A Landau-level droplet of five spin-polarized fermions at L = 25 with inverse-square repulsion: bounds from smaller clusters

Five spin-polarized fermions in the plane are restricted to one Landau level, with orbitals of angular momentum 0, 1, 2, … and total angular momentum L = 25, which leaves 84 states. A pair of relative angular momentum m (odd) has the energy V_m = 1/m, which is 1/r² in the lowest level, scaled. Bound the least interaction energy E.

Bounds are rounded outwards (lower ones down, upper ones up), the certificate's constant down, and the first term of each S(x) up. Gaps come from the printed numbers.

The energy is Σ V_m n_m, where n_m ≥ 0 is the mean number of pairs with that m, so conditions on the n_m bound it from below. The m of the 10 pairs sum to 5/2 times the part of L that isn't in the centre of mass, so Σ m n_m ≤ 5·25/2 = 62.5, a mean m ≤ 25/4. The optimum, on the convex hull of V_m, is n₅ = 3.75 and n₇ = 6.25, with V₅ = 0.2 and V₇ = 1/7, so E ≥ 3.75·0.2 + 6.25·(1/7) → 1.64.

The guiding-centre structure factor at wave number √x is a mean square. Averaged over directions, that says S(x) = 2.5 exp(x/2) + Σ n_m L_m(x) ≥ 0, with Laguerre's L_m. With the first term rounded up, that optimum has S(0.5) ≈ 3.22 + 3.75·(−0.446) + 6.25·(−0.518) ≈ −1.7. Imposing it at 19 points up to x = 5 gives 2.06, at n₃ ≈ 2.99, n₅ ≈ 3.93 and n₁₁ ≈ 3.08 (rounded afterwards). The rounded certificate is V_m ≥ 0.5172 − 0.0357 m + 0.26 L_m(0.6) for m = 1, 3, …, 25, so E ≥ 10·0.5172 − 0.0357·62.5 − 0.26·3.38 ≥ 2.06.

Clusters give another bound. Let e_k(M) be the least energy of k particles with angular momentum M. Any k of the five have the same energy per pair as the whole, and a mean internal M ≤ 25(k − 1)/4, so the lower convex hull of e_k over all M ≤ 25 bounds that energy. Only M near the mean are listed, but the hull also takes in the others, bounded by diagonalization or by the hull for k − 1.
k = 3, mean M ≤ 25/2: for M = 8 to 17, e₃ ≥ 1.3, 0.7543, 0.7543, 0.7236, 0.55, 0.55, 0.5452, 0.4305, 0.4305, 0.4269. The hull rests on M = 12 and 15, so E ≥ (10/3)·[(5/6)·0.55 + (1/6)·0.4305] ≥ 1.76.
k = 4, mean M ≤ 75/4: for M = 14 to 23, e₄ ≥ 1.817, 1.817, 1.7725, 1.7541, 1.2795, 1.2795, 1.2419, 1.1829, 1.026, 1.026. The hull rests on M = 18 and 22, so E ≥ (10/6)·[(13/16)·1.2795 + (3/16)·1.026] ≥ 2.05.

From above, the best single configuration, in the orbitals 3, 4, 5, 6, 7, has n₁, n₃, …, n₁₅ ≈ 1.68, 1.64, 1.49, 1.79, 1.88, 1.10, 0.42, 0 and, from all its unrounded n_m, E ≤ 3.13. Diagonalization gives 0.44, 3.73, 1.65, 1.06, 1.09, 1.01, 0.65, 0.27 and E ≤ 2.45.
bound | largest matrix | E ≥ | gap/2.45 | time
pairs | 1 | 1.64 | 33% | –
pairs and S(x) | 1 | 2.06 | 16% | 5 ms
k = 3 | 24 | 1.76 | 28% | 10 ms
k = 4 | 94 | 2.05 | 16% | 30 ms

For L = 22 to 27, the best of these methods, rerun at each L, put E in [2.46, 2.99], [2.30, 2.99], [2.15, 2.93], [2.06, 2.45], [1.97, 2.45], [1.89, 2.40].